Weighted Anderson clusters for the spin-½ Heisenberg strip of corner-sharing triangles with pendant spins

Each cell n ∈ ℤ has spins aₙ, bₙ and cₙ of length ½ (ħ = 1), and

H = Σₙ [aₙ·bₙ + bₙ·aₙ₊₁ + aₙ·aₙ₊₁ + bₙ·cₙ].

Bound the ground-state energy per cell, e, by sharing each coupling among its copies in a finite cluster, equally and then optimally.

Gaps come from the printed, rounded bounds.

If the translates of K add up to H, then e is at least K's lowest level. All bounds are verified and rounded outwards. On the consecutive sites a₁, b₁, c₁, a₂ (written a₁…a₂), equal shares give

K = a₁·b₁ + b₁·a₂ + a₁·a₂ + b₁·c₁.

For total spin 0, with a₁ + b₁ of length 0 or 1, the matrix is [[−3/4, √3/4], [√3/4, −5/4]]. The sectors of K begin at −1.5 for total spin 0 (2 multiplets), −1 for 1 (3) and 1 for 2 (1). So e ≥ −1.5.

On a₁…a₃, equal shares give

K = (1/2) (a₁·b₁ + a₂·b₂ + b₁·a₂ + b₂·a₃ + a₁·a₂ + a₂·a₃ + b₁·c₁ + b₂·c₂).

The sectors of K begin at −1.337 for total spin ½ (14 multiplets), −1.013 for 3/2 (14), −0.300 for 5/2 (6) and 1 for 7/2 (1). So e ≥ −1.337.

The lowest multiplet has ⟨a₁·b₁⟩ = −0.16 and ⟨a₂·b₂⟩ = −0.02; ⟨b₁·a₂⟩ = −0.02 and ⟨b₂·a₃⟩ = −0.16. To first order, moving part of a positive coupling to a copy with a higher mean raises the level. Optimizing and rounding gives

K = 0.45 a₁·b₁ + 0.55 a₂·b₂ + 0.55 b₁·a₂ + 0.45 b₂·a₃ + 0.5 a₁·a₂ + 0.5 a₂·a₃ + 0.5 b₁·c₁ + 0.5 b₂·c₂.

The sectors of K begin at −1.3291 for total spin ½, −1.026 for 3/2, −0.368 for 5/2 and 1 for 7/2. So e ≥ −1.330.

Matrix-product states of bond dimension χ give e ≤ −1.121 (χ = 2), −1.261 (χ = 4), −1.273 (χ = 8) and −1.275 (χ = 16 to 48). For 13 of the 28 clusters tried, picked by their results, the table has the lower bound with equal shares, that level's total spin, and the bound with optimized shares. A gap is the distance to −1.275 as a fraction of |e| ≈ 1.275.

cluster | spins | states | equal shares | total spin | gap | optimized | gap | time
a₁…a₂ | 4 | 16 | −1.5 | 0 | 18% | −1.5 | 18% | 0.01 s
c₁…a₃ | 5 | 32 | −1.5 | ½ | 18% | −1.5 | 18% | 0.01 s
a₁…c₂ | 6 | 64 | −1.595 | 0 | 25% | −1.5 | 18% | 0.03 s
a₁…a₃ | 7 | 128 | −1.337 | ½ | 4.9% | −1.330 | 4.3% | 0.03 s
c₁…a₄ | 8 | 256 | −1.337 | degenerate | 4.9% | −1.330 | 4.3% | 0.04 s
a₁…c₃ | 9 | 512 | −1.402 | ½ | 10% | −1.330 | 4.3% | 0.1 s
a₁…a₄ | 10 | 1024 | −1.345 | 0 | 5.5% | −1.316 | 3.2% | 0.2 s
a₁…b₄ | 11 | 2048 | −1.419 | ½ | 11% | −1.316 | 3.2% | 0.3 s
b₁…c₄ | 11 | 2048 | −1.425 | ½ | 12% | −1.330 | 4.3% | 0.4 s
c₁…a₅ | 11 | 2048 | −1.345 | ½ | 5.5% | −1.316 | 3.2% | 0.3 s
a₁…c₄ | 12 | 4096 | −1.380 | 0 | 8.2% | −1.316 | 3.2% | 0.8 s
a₁…a₅ | 13 | 8192 | −1.313 | ½ | 3.0% | −1.297 | 1.7% | 0.9 s
c₁…a₆ | 14 | 16384 | −1.313 | degenerate | 3.0% | −1.297 | 1.7% | 3 s

So −1.297 ≤ e ≤ −1.275. The lower bound comes from the row a₁…a₅, whose shares are listed below. The cluster b₁…c₄, which cuts a₁·b₁, a₁·a₂ on the left and b₄·a₅, a₄·a₅ on the right, leaves an optimized gap of 0.055, which is 1.3 times the 0.041 of a₁…b₄, which cuts b₀·a₁, a₀·a₁ on the left and b₄·a₅, a₄·a₅, b₄·c₄ on the right. On a₁…b₄ optimizing gains 0.103. With the rest kept equal, reweighting aₙ·bₙ alone recovers 78% of the unrounded gain; bₙ·aₙ₊₁ alone, 4%; aₙ·aₙ₊₁ alone, 15%; bₙ·cₙ alone, 3%.

On a₁…a₅, the rounded shares below, listed from left to right, prove e ≥ −1.297. At the optimum, some state of the lowest level gives all copies of a term one mean. The means are uncertified.

term | copies' means at equal shares | new shares | common mean at the optimum | trial state
aₙ·bₙ | −0.11, −0.09, −0.14, −0.01 | 0.19, 0.27, 0.3, 0.24 | −0.088 | −0.093
bₙ·aₙ₊₁ | −0.01, −0.14, −0.09, −0.11 | 0.24, 0.3, 0.27, 0.19 | −0.089 | −0.093
aₙ·aₙ₊₁ | −0.56, −0.32, −0.32, −0.56 | 0.17, 0.33, 0.33, 0.17 | −0.416 | −0.387
bₙ·cₙ | −0.71, −0.68, −0.68, −0.71 | 0.25, 0.25, 0.25, 0.25 | −0.703 | −0.702

Periodic rings have the uncertified energies per cell −1.2095 for 3 cells (above [−1.297, −1.275]), −1.3042 for 4 (below) and −1.2496 for 5 (above).

With coupling J on bₙ·cₙ, the cluster a₁…a₃ has these rounded best shares. The upper bounds use χ ≤ 16.

J | equal-share bound | shares of aₙ·bₙ | bₙ·aₙ₊₁ | aₙ·aₙ₊₁ | bₙ·cₙ | e ≥ | e ≤
0.25 | −0.868 | 0.4, 0.6 | 0.6, 0.4 | 0.5, 0.5 | 0.125, 0.125 | −0.844 | −0.791
0.5 | −1.010 | 0.45, 0.55 | 0.55, 0.45 | 0.5, 0.5 | 0.25, 0.25 | −0.992 | −0.936
1.5 | −1.689 | 0.45, 0.55 | 0.55, 0.45 | 0.5, 0.5 | 0.75, 0.75 | −1.686 | −1.632
2 | −2.051 | 0.46, 0.54 | 0.54, 0.46 | 0.5, 0.5 | 1, 1 | −2.049 | −1.995